How many s, p and d electrons does Ag³⁹⁺ have?

Ag³⁹⁺ (oxygen-like silver) has 8 electrons and a fixed nucleus, with H = Σᵢ(−½∇ᵢ² − 47/rᵢ) + W (continuum, nonrelativistic, atomic units), where W sums 1/rᵢⱼ over 28 pairs. Let n count the electrons with orbital angular momentum l. Bound ⟨n⟩ in an exact ground state, of energy E.

Bounds are rounded outwards (lower ones down, upper ones up). The gap and percentages come from the printed numbers.

The Hartree–Fock determinant 1s² 2s² 2p⁴ ³P gives E ≤ −3607.3. So for any number t, a lower bound L on H + tn gives, in the ground state, t⟨n⟩ ≥ L − E ≥ L + 3607.3. Smearing the 8 electrons to Gaussians of width s lowers their repulsion, and their difference from a screening charge (charges q shaped like exp(−r²/a²)) has a positive Coulomb energy. Dropping that square gives Onsager's inequality W ≥ Σᵢu(rᵢ) − D, with u(r) = maxₛ[Σq erf(r/√(a² + s²))/r − 1/(√(2π)s)] and D = ΣΣqq′/√(π(a² + a′²)). That leaves independent electrons, whose lowest levels we add up. At t = 0, (q, a) = (1.47, 0.031), (2.51, 0.075), (3.98, 0.14) gives D ≤ 274.78 (the unrounded sum of self-energies near 27.8, 33.5, 45.1 and cross terms near 51.3, 46.0, 71.0). At a few radii, with one term for each Gaussian and the smeared electron's self-energy last, adding the terms as rounded:

r | best s | u(r) | screened charge 47 − ru
0.02 | 0.024 | 39 + 35 + 31 − 17 = 88 | 45.2
0.05 | 0.034 | 25.7 + 30.6 + 30.0 − 11.7 = 74.6 | 43.3
0.1 | 0.054 | 14.4 + 21.9 + 26.0 − 7.4 = 54.9 | 41.5
0.2 | 0.10 | 7.3 + 12.3 + 17.9 − 4.0 = 33.5 | 40.3

Lower bounds on the filled levels of −½∇² − 47/r + u are 1s² −1021.44, 2s² −227.02, 2p⁴ −221.42, so E ≥ −3382.60 − 274.78 ≥ −3657.4. That gap, 50.1 or 1.4% of the upper bound's size, gets divided by t, so t can't be small, while a large t distorts the atom.

The term tn shifts every level of one l by t, so t > 0 bounds the count from below and t < 0 from above. Each time the screening is refitted and the levels are refilled. An l that the determinant leaves empty is only lowered. The table has the best t of a round series, and, if that gives information, a smaller and a larger one.

l | t | L | count
s | 300 | −3045.9 | ≥ 1.87
s | 700 | −2245.9 | ≥ 1.94
s | 1500 | −1765.9 | ≥ 1.22
s | −50 | −3857.4 | ≤ 5.01
s | −100 | −4057.4 | ≤ 4.51
s | −200 | −4641.8 | ≤ 5.18
p | 50 | −3457.4 | ≥ 2.99
p | 100 | −3257.4 | ≥ 3.49
p | 200 | −3126.9 | ≥ 2.40
p | −300 | −5445.9 | ≤ 6.13
p | −700 | −7845.9 | ≤ 6.06
p | −1500 | −13765.9 | ≤ 6.78
d | −50 | −3657.4 | ≤ 1.01
d | −100 | −3657.4 | ≤ 0.51
d | −200 | −4033.3 | ≤ 2.13

With the s levels raised by 700, (q, a) = (1.32, 0.031), (3.06, 0.071), (3.6, 0.14) gives D ≤ 287.38 and, per electron, the lower bounds 1s² −318.76, 2p⁶ −220.16, so H + tn ≥ −1958.48 − 287.38 ≥ −2245.9. Compared with t = 0, the filling has 2 more in 2p, with 2 fewer in 2s. Hence the s count is ≥ (−2245.9 + 3607.3)/700 ≥ 1.94.

With the s levels lowered by 100, (q, a) = (1.47, 0.031), (2.51, 0.075), (3.98, 0.14) gives D ≤ 274.78 and, per electron, the lower bounds 1s² −1121.44, 2s² −327.02, 2p⁴ −221.42, so H + tn ≥ −3782.60 − 274.78 ≥ −4057.4. The filling is that of t = 0. Hence the s count is ≤ (−4057.4 + 3607.3)/(−100) ≤ 4.51.

With the p levels lowered by 700, (q, a) = (1.32, 0.031), (3.06, 0.071), (3.6, 0.14) gives D ≤ 287.38 and, per electron, the lower bounds 1s² −1018.76, 2p⁶ −920.16, so H + tn ≥ −7558.48 − 287.38 ≥ −7845.9. Compared with t = 0, the filling has 2 more in 2p, with 2 fewer in 2s. Hence the p count is ≤ (−7845.9 + 3607.3)/(−700) ≤ 6.06.

Taking the best rows, and that each count lies between 0 and 8:

l | determinant | certified
s | 2 + 2 | 1.94 to 4.51
p | 4 | 3.49 to 6.06
d | 0 | 0.00 to 0.51

The lower bounds account for 5.43 of the 8 electrons, or 68%. The table shows a positive mean count for s and p, and leaves that open for d.